Moment bounds for a ligand-bridged pair of ions of spin 1/2 and 3/2, with a hole

The cluster has five orbitals and five electrons, with model parameters in eV:
- ion A: orbital d₁ at ε = −3; U = 8
- ligand L: orbital p at ε = −4; U = 4
- ion B: orbitals d₁, d₂ and d₃ at ε = −15; U = 8, J = 1
Each atom has Σ εᵢnᵢ + U Σ nᵢ↑nᵢ↓, plus Kanamori's (U − 5J/2)nᵢnⱼ − 2J Sᵢ·Sⱼ + J(c†ᵢ↑c†ᵢ↓cⱼ↓cⱼ↑ + h.c.) for each pair of its orbitals. The hopping −t Σσ (c†ᵢσ cⱼσ + h.c.) has t = 1.2 for A(d₁)–L(p) and B(d₁)–L(p).

E(S) is this finite model's lowest energy with total spin S, measured from −37 eV, the rounded minimum without hopping. Do high-degree operators on single atoms or bilinears between atoms give the better lower bound?

Bounds are rounded outwards (lower ones down, upper ones up, after a tiny safety margin that can shift even round values). Gaps and percentages come from the printed numbers, and those marked ≤ are rounded up.

Writing n(s) for n electrons with spin s, the interacting atoms have these lowest energies at and near their fillings:
- A: 0(0) at 0; 1(1/2) at −3; 2(0) at 2
- L: 0(0) at 0; 1(1/2) at −4; 2(0) at −4
- B: 2(0) at −23; 2(1) at −25; 3(1/2) at −27; 3(3/2) at −30; 4(0) at −23; 4(1) at −25

Without hopping, a lowest state has 1(1/2) on A, 1(1/2) on L and 3(3/2) on B, at −3 − 4 − 30. With it, numerical eigenvectors give E(1/2) ≤ −0.61203, E(3/2) ≤ −1.27753 and E(5/2) ≤ 0.0001. For certified lower bounds we minimize ⟨H⟩ over symmetric moments that make ⟨X†Y⟩ positive semidefinite for X and Y in one list for the whole cluster, in a state annihilated by Σnᵢ − 5, by the total Sᶻ − S and S⁺, and by operators that lead to an impossible sector. The list always has 1, c, c† and the bilinears within each atom.

One route adds the bilinears between atoms, which gives the D, Q and G conditions. The other makes each interacting atom's density matrix positive, and adds the spin-½ parts of its cubic operators c†cc and quintic ones c†c†ccc, with adjoints, in which just one orbital, a hopping one, appears an odd number of times. For example, with B's orbitals numbered in order, the commutator of c₁↑ with that atom's energy is −15c₁↑ + 8n₁↓c₁↑ + 5n₂↑c₁↑ + 6n₂↓c₁↑ − S⁻₂c₁↓ + c†₁↓c₂↓c₂↑ + 5n₃↑c₁↑ + 6n₃↓c₁↑ − S⁻₃c₁↓ + c†₁↓c₃↓c₃↑. Spin dressing adds Sᶻc↑ + S⁻c↓, with an ion's spin and another atom's hopping electron.

constraints | moments for each S | seconds | E(1/2) ≥ | E(3/2) ≥ | gap/|E(3/2)|
atomic density matrices | 97, 97 | 0.2 | −3.362 | −3.104 | 143%
those + cubic | 139, 139 | 0.5 | −1.451 | −1.3104 | 2.6%
those + cubic + quintic | 219, 219 | 1.3 | −1.440 | −1.3098 | 2.5%
DQG | 119, 119 | 0.3 | −0.763 | −1.27754 | ≤0.01%
DQG + atomic density matrices | 157, 157 | 0.4 | −0.760 | −1.27754 | ≤0.01%
both routes | 255, 255 | 1.2 | −0.729 | −1.27754 | ≤0.01%
both + spin dressing | 384, 384 | 2.4 | −0.6346 | −1.27754 | ≤0.01%

For the quartet, which hopping takes down to −1.28 eV, DQG ends within 0.01 meV, while the atomic route leaves 32.27 meV. The trial states put the doublet 665.5 meV above the quartet, and the table proves at least 642.93 meV. These are some uncertified optimal moments for S = 3/2, each rounded on its own, where a hop is Σσ (c†c + h.c.).

mean of | first row | with cubic | DQG | last row | trial state, symmetrized
electrons in A(d₁) | 1.000 | 0.901 | 0.891 | 0.891 | 0.891
electrons in L(p) | 1.000 | 1.119 | 1.125 | 1.125 | 1.125
electrons in B(d₁) | 1.000 | 0.981 | 0.984 | 0.984 | 0.984
electrons in B(d₂) | 1.000 | 1.000 | 1.000 | 1.000 | 1.000
spin squared on A | 0.750 | 0.643 | 0.634 | 0.634 | 0.634
spin squared on B | 3.587 | 3.638 | 3.653 | 3.653 | 3.653
hop A(d₁)–L(p) | 1.628 | 1.251 | 1.250 | 1.250 | 1.250
hop L(p)–B(d₁) | 1.094 | 0.602 | 0.560 | 0.560 | 0.560
spin product of A and B | 0.147 | 0.325 | 0.401 | 0.401 | 0.401

Scaling every hopping changes the comparison as follows.

S | factor | E(S) ≤ | with cubic | gap | DQG | gap
1/2 | 0.25 | −0.0373 | −0.1185 | 218% | −0.0532 | 43%
1/2 | 0.5 | −0.1502 | −0.441 | 194% | −0.2062 | 37%
1/2 | 2 | −2.5178 | −4.140 | 64% | −2.686 | 6.7%
1/2 | 4 | −8.4157 | −10.396 | 24% | −8.4878 | 0.86%
3/2 | 0.25 | −0.096541 | −0.0992 | 2.8% | −0.096542 | ≤0.01%
3/2 | 0.5 | −0.36761 | −0.3778 | 2.8% | −0.36762 | ≤0.01%
3/2 | 2 | −3.83948 | −3.9126 | 1.9% | −3.83949 | ≤0.01%
3/2 | 4 | −9.96420 | −10.0336 | 0.70% | −9.96421 | ≤0.01%